The transverse-field Ising model on a 12-site fragment of the simple cubic lattice, at Γ = 1

With Pauli matrices on 12 sites, H = C − Γ Σ Xᵢ and C = Σ J ZᵢZⱼ over 16 bonds:
J = 1 on 1–2, 1–7, 2–3, 2–8, 3–9, 4–5, 4–7, 5–6, 5–8, 6–9, 7–8, 8–9, 8–10, 8–11, 10–12, 11–12
Bound the lowest energy E₀.

Bounds are rounded outwards (lower ones down, upper ones up), and the values g(b) are rounded down before they are summed. Errors come from the printed bounds.

C is least, −16, in 2 configurations, such as {2,5,7,9,10,11} down. So −16 − 12×1 = −28 ≤ E₀ ≤ −16. Give each site half of its bonds' energy, of size at most ½Σ|J|. Xᵢ anticommutes with that, so E₀ ≥ −7×√(1² + 1²) − 4×√(1² + 1.5²) − √(1² + 3²) ≥ −20.273.

No off-diagonal element is positive, so E₀ ≥ min Hψ/ψ over configurations, for any ψ > 0 (Barta). Take ψ = r^(C/2) with r = 0.688. If flipping site i raises C by 2bᵢ, then Hψ/ψ = Σ g(bᵢ) with g(b) = −b/2 − 0.688ᵇ, which is at least −3.107 at b = 6, −2.225 at 4, −1.826 at 3, −1.474 at 2, −1.188 at 1, −1 at 0, −0.954 at −1, −1.113 at −2, −1.571 at −3, −2.464 at −4, −6.43 at −6. The worst configuration at each value of C:
C | configurations | down spins of the worst | Hψ/ψ
−16 | 2 | {2,5,7,9,10,11} | g(6) + 4g(3) + 7g(2) ≥ −20.729
−12 | 20 | {1,3,4,6,8} | g(6) + 4g(3) + 4g(2) + 2g(0) + g(−2) ≥ −19.42
−10 | 32 | {2,5,7,10,11} | g(4) + 3g(3) + 5g(2) + 2g(0) + g(−3) ≥ −18.644
−8 | 96 | {2,5,7,9} | 4g(3) + 5g(2) + 3g(−2) ≥ −18.013
−6 | 288 | {1,2,3,4,6,8} | g(4) + 3g(3) + 2g(2) + 4g(0) + g(−2) + g(−3) ≥ −17.335
−4 | 428 | {2,5,7…11} | 5g(2) + 4g(1) + 2g(0) + g(−6) ≥ −20.552
−2 | 704 | {2,5,7} | 3g(3) + 2g(2) + 3g(0) + 3g(−2) + g(−3) ≥ −16.336
0 | 956 | {1,3,4,6} | 4g(2) + 4g(1) + 3g(−2) + g(−6) ≥ −20.417
2 | 704 | {2,10,11} | g(3) + 3g(2) + 3g(0) + 2g(−2) + 3g(−3) ≥ −16.187
4 | 428 | {1,2,3,5,7…11} | 3g(2) + g(1) + 2g(0) + 2g(−1) + 2g(−2) + g(−3) + g(−6) ≥ −19.745
6 | 288 | {1…8,10,11} | g(3) + g(2) + 4g(0) + 2g(−2) + 3g(−3) + g(−4) ≥ −16.703
8 | 96 | {1…5,7…11} | 2g(2) + 2g(0) + 2g(−1) + 3g(−2) + 2g(−3) + g(−6) ≥ −19.767
10 | 32 | {2} | g(3) + 2g(0) + 5g(−2) + 3g(−3) + g(−4) ≥ −16.568
12 | 20 | {1…11} | g(2) + 2g(0) + 4g(−2) + 4g(−3) + g(−6) ≥ −20.64
16 | 2 | {} | 7g(−2) + 4g(−3) + g(−6) ≥ −20.505
So Barta's bound is E₀ ≥ −20.729.

The eigenvector certifies −18.53151 ≤ E₀ ≤ −18.53150. It has mean X ≈ 0.43, and weight ≈ 0.55 on the 2 minima of C. Optimized Barta and Rayleigh bounds, with sizes counted after symmetry, and errors from that upper end relative to the 2.5315 that it gains below −16:
  log ψ ∝ C (1 parameter): −20.715 (86%) and −17.974 (22%)
  a weight per bond (4 parameters): −20.130 (63%) and −18.122 (16%)
  + ZᵢZⱼ at distance 2 (11 parameters, 0.2 s): −18.922 (15%) and −18.436 (3.8%)
  + all ZᵢZⱼ (16 parameters): −18.788 (10%) and −18.450 (3.2%)
  + any function of each bᵢ (21 parameters, 0.2 s): −18.660 (5.1%) and −18.504 (1.1%)
Minimizing ⟨H⟩ subject only to ⟨O†O⟩ ≥ 0 needs no enumeration. It gives −18.853 (13%; 53 moments) with O spanned by 1 and single Paulis, −18.853 (13%; 87 moments) with bond ZZ too and −18.559 (1.1%; 382 moments, 0.5 s) with all bond strings.

The two simple lower bounds at other fields, each retuned:
Γ | anticommutation ≥ | r | Barta ≥ | E₀ ≤
0.25 | −16.31 | 0.531 | −16.65 | −16.15
3 | −39.80 | 0.8534 | −39.92 | −37.43
10 | −121.24 | 0.9515 | −121.26 | −120.40